Grand potential of free fermions on the simple cubic lattice with two types of bond at T = 1

The infinite simple cubic lattice has sites A and B in each cell (r₁,r₂,r₃). With a bare letter meaning cell 0, the bonds of type 1 are the translates of A–A(0,0,1), A–B, A–B(−1,0,0) and B–B(0,1,0); those of type 2 are the translates of A–A(0,1,0) and B–B(0,0,1). Spinless fermions hop with the one-particle matrix h, whose elements are −2 on type 1 and −1 on type 2, with site energies 1 measured from the chemical potential. With Boltzmann's constant 1, bound W = 1/2 − T ln 2 − Ω, where Ω is the grand potential per site.

Bounds are rounded outwards (lower ones down, upper ones up), and the gaps between them come from the printed numbers.

Over h's eigenvalues ε, Ω = ⟨ε⟩/2 − T⟨ln 2cosh(ε/2T)⟩. So W is the mean of g(x) = ln cosh((1/2)√x) over the spectrum of x = h². As a sum of T ln(1 + x/ν²) over Matsubara frequencies ν, g has derivatives of alternating sign. The largest absolute row sum of h is 11, so x ≤ 121.

Summing the squares in a row of hᵏ gives the diagonal of h²ᵏ.
h²: 4×2² + 3×1² = 19; h⁴: 19² + 8×6² + 12×4² + 2×2² + 2×1² = 851; h⁶: 2×86² + 2×82² + 2×62² + 55² + 8×26² + 4×20² + 8×18² + 4×16² + 8×14² + 12×12² + 4×8² + 4×6² + 2×3² + 2×1² = 53293.

For k = 0, 1, …, the moments mₖ = ⟨xᵏ⟩ begin 1, 19, 851, 53293, 3994643, 333994969, 30010139933, 2835308034739. The means of (121 − x)xᵏ begin 102, 1448, 49678, 2453810, 149356834, 10403251316.

A Gauss, Radau or Lobatto rule replaces the spectrum by a few weighted nodes with the same moments up to order K, fixing none, one or both ends of x's range as nodes. The others are the roots of a polynomial that is orthogonal under the weight which vanishes at those ends. The rule integrates a Hermite interpolant of g, whose remainder has one sign, so rules with a node at 0 give lower bounds and the others upper bounds.
K = 1: Lobatto gives (102/121) g(0) + (19/121) g(121), so W ≥ 0.754.
   Gauss gives g(19), so W ≤ 1.500.
K = 2: Radau gives (490/851) g(0) + (361/851) g(851/19), so W ≥ 1.125.
   Radau gives 0.9550 g(724/51) + (245/5447) g(121) ≈ 1.1590 + 0.2162, so W ≤ 1.376.
K = 3: Lobatto gives 0.494166 g(0) + 0.486849 g(34.308) + 0.0189850 g(121) ≈ 0 + 1.090 + 0.091, so W ≥ 1.181.
   Gauss, from the roots of 245x² − 18562x + 144183, gives 0.8245 g(8.787) + 0.1755 g(66.98) ≈ 0.692 + 0.597, so W ≤ 1.289.
K = 4: Radau, from the roots of 48061x² − 5090979x + 93216224, gives 0.4011 g(0) + 0.515641 g(23.5424) + 0.08327 g(82.39) ≈ 0 + 0.8976 + 0.3202, so W ≥ 1.217.
   Radau, from the roots of 742613x² − 44588719x + 271303299, gives 0.7523 g(6.871) + 0.2379 g(53.17) + 0.009756 g(121) ≈ 0.517 + 0.703 + 0.047, so W ≤ 1.267.

Gaps are relative to the last row's midpoint, W ≈ 1.24, and some odd K are skipped.
K | W ≥ | W ≤ | gap/W
5 | 1.228 | 1.253 | 2.0%
6 | 1.235 | 1.248 | 1.0%
7 | 1.2383 | 1.2443 | 0.48%
8 | 1.2399 | 1.2430 | 0.25%
10 | 1.24102 | 1.24184 | 0.066%
12 | 1.24130 | 1.24154 | 0.019%
14 | 1.241387 | 1.241450 | 0.0051%
These rules and 14 exact moments took 0.2 s. The high-temperature series begins with about 2.3750 − 4.4323 + 18.505 − 105.27 ≈ −88.82, with growing terms. At K = 8, knowing only x ≤ 242 gives W ≤ 1.2438, and having no ceiling W ≤ 1.2443, which multiply the gap by 1.3 and 1.4.

Now reverse the hopping's sign on the B–B(0,1,0) and B–B(0,0,1) bonds.
h²: 4×2² + 3×1² = 19; h⁴: 19² + 12×4² + 10×2² + 2×1² = 595; h⁶: 2×66² + 55² + 2×54² + 2×30² + 16×12² + 4×8² + 28×6² + 2×3² + 2×1² = 22957.
The moments become 1, 19, 595, 22957, 1001491, 47360089, …, first differing at m₂. With the same K for both models, it takes K = 3 to prove that this lowers Ω, by W ≥ 1.300 against the old bound, W ≤ 1.289.